Freezing one spin at a time: a lower bound for a 12-site piece of the triangular lattice in the Hubbard model

The sites, with one orbital each, lie on a triangular grid:

 1   2   3   4
   5   6   7   8   9
    10  11      12

The 21 nearest-neighbour bonds are 1–2–3–4, 5–6–7–8–9, 10–11, 1–5, 2–5, 2–6, 3–6, 3–7, 4–7, 4–8, 5–10, 6–10, 6–11, 7–11, 8–12 and 9–12. The Hamiltonian is H = −t Σ hᵢⱼ + U Σ nᵢ↑nᵢ↓, where hᵢⱼ = Σσ (c†ᵢσ cⱼσ + h.c.) hops along a bond. Here t = 1 and U = 1, so energies are in units of t.

We bound E₀, the lowest energy of this finite lattice model with 10 electrons, from below using only 12×12 matrices.

Bounds are rounded outwards (lower ones down, upper ones up), unless marked “about”. Gaps and percentages come from the printed numbers.

The one-electron levels are −4.000, −2.556, −1.578, −1.309, −0.043, 0.345, 1 (twice), 1.362, 1.647, 1.938 and 2.195, so 10 free electrons close a shell below a gap of 0.388. Minimizing the one-body part and the interaction separately gives about −18.97. From above, the best determinant found gives −16.8749 and a Lanczos vector of spin 0 over 627,264 determinants gives E₀ ≤ −17.0393, a correlation energy of 0.1644.

Every multiplet has a state with five electrons of each spin. Write H = H↑ + H↓, where H↑ has the up spins' one-body terms and half of the interaction. The down electrons don't move in H↑ (a Falicov–Kimball model), so its minimum is found by freezing them on five sites, raising those by 0.5, and filling the lowest five levels. H↓ has the same minimum. There are 792 patterns, in 582 symmetry classes, and all were bounded in interval arithmetic in 0.03 s. These are the lowest eight and the highest two. A bond is cut if just one of its ends holds a frozen electron.

frozen on | equivalent patterns | bonds cut | moving electrons there | energy ≥
{5, 6, 7, 9, 11} | 2 | 12 | 1.59 | −8.6089
{5, 6, 7, 9, 10} | 2 | 12 | 1.60 | −8.6038
{5, 7, 9, 10, 11} | 2 | 11 | 1.62 | −8.6037
{1, 6, 7, 9, 10} | 2 | 14 | 1.57 | −8.5990
{1, 6, 7, 9, 11} | 2 | 12 | 1.61 | −8.5972
{6, 7, 9, 10, 11} | 2 | 9 | 1.66 | −8.5953
{5, 7, 8, 9, 11} | 2 | 12 | 1.61 | −8.5951
{2, 5, 7, 9, 10} | 2 | 14 | 1.60 | −8.5929
{1, 2, 3, 4, 5} | 1 | 7 | 2.00 | −8.4231
{1, 2, 3, 4, 8} | 1 | 9 | 1.97 | −8.4230

With {5, 6, 7, 9, 11} frozen, the filled levels are −3.731, −2.400, −1.365, −1.182 and 0.070, and the next is 0.563. Before rounding, the filled levels add up to the table's first energy, so E₀ ≥ 2×(−8.6089) = −17.2178. That closes 91% of the distance from −18.97 to the upper bound and leaves 109% of the correlation energy.

Nothing yet makes the frozen and the moving electrons share one density, as the two spins do at Sᶻ = 0 in any multiplet. Adding Σ wᵢ(nᵢ↑ − nᵢ↓) to H↑ and subtracting it from H↓ leaves H unchanged, and keeps the halves mirror images. A moving electron now pays wᵢ and a frozen one −wᵢ. The table gives mean densities per spin and site for the pattern above, each rounded on its own, and tuned values of w, with w₁ = 0.

equivalent sites | frozen | moving | trial state | w
1 | 0 | 0.54 | 0.45 | 0
2 | 0 | 0.46 | 0.43 | 0.02
3 | 0 | 0.52 | 0.48 | 0.03
4 | 0 | 0.50 | 0.45 | 0
5 | 1 | 0.33 | 0.41 | −0.01
6 | 1 | 0.35 | 0.40 | 0
7 | 1 | 0.30 | 0.37 | −0.02
8 | 0 | 0.45 | 0.43 | 0.01
9, 12 | 1/2 | 0.40 | 0.41 | −0.01
10 | 0 | 0.45 | 0.39 | 0
11 | 1 | 0.30 | 0.38 | 0

lowest patterns now | bonds cut | filled levels' sum ≥ | Σw over the pattern | energy ≥
{2, 4, 5, 9, 10} | 12 | −8.5659 | 0 | −8.5659
{1, 3, 7, 8, 11} | 12 | −8.5454 | 0.02 | −8.5654
{3, 7, 8, 9, 11} | 10 | −8.5535 | 0.01 | −8.5635
{2, 6, 7, 9, 10} | 14 | −8.5732 | −0.01 | −8.5632
{1, 3, 7, 9, 11} | 12 | −8.5632 | 0 | −8.5632
{2, 4, 5, 6, 10} | 10 | −8.5528 | 0.01 | −8.5628

So E₀ ≥ 2×(−8.5659) = −17.1318, and the gap shrinks by 48%, to 56% of the correlation energy. For other U and electron numbers N the same steps give:

U | N | a lowest pattern at w = 0 | bonds cut | E₀ ≥ | with tuned w | E₀ ≤ (determinant)
−4 | 10 | {3, 5, 8, 9, 11} | 15 | −30.889 | −30.711 | −28.223
0.5 | 10 | {5, 6, 7, 9, 11} | 12 | −18.054 | −17.997 | −17.923
2 | 10 | {1, 6, 7, 9, 10} | 14 | −15.802 | −15.684 | −14.794
4 | 10 | {1, 6, 7, 9, 10} | 14 | −13.753 | −13.551 | −11.153
8 | 10 | {1, 2, 7, 9, 10} | 14 | −11.409 | −11.176 | −7.809
16 | 10 | {1, 2, 4, 9, 10} | 12 | −9.546 | −9.210 | −5.625
1 | 4 | {1, 11} | 5 | −12.971 | −12.781 | −12.725
1 | 6 | {3, 10, 11} | 8 | −15.865 | −15.612 | −15.465
1 | 8 | {1, 4, 6, 9} | 13 | −17.814 | −17.699 | −17.545
1 | 12 | {2, 6, 7, 8, 9, 12} | 11 | −15.854 | −15.482 | −15.208
1 | 14 | {2, 3, 4, 5, 6, 7, 8} | 8 | −13.117 | −12.658 | −12.289
1 | 16 | {2, 3, 4, 5, 6, 7, 8, 11} | 7 | −9.748 | −9.037 | −8.743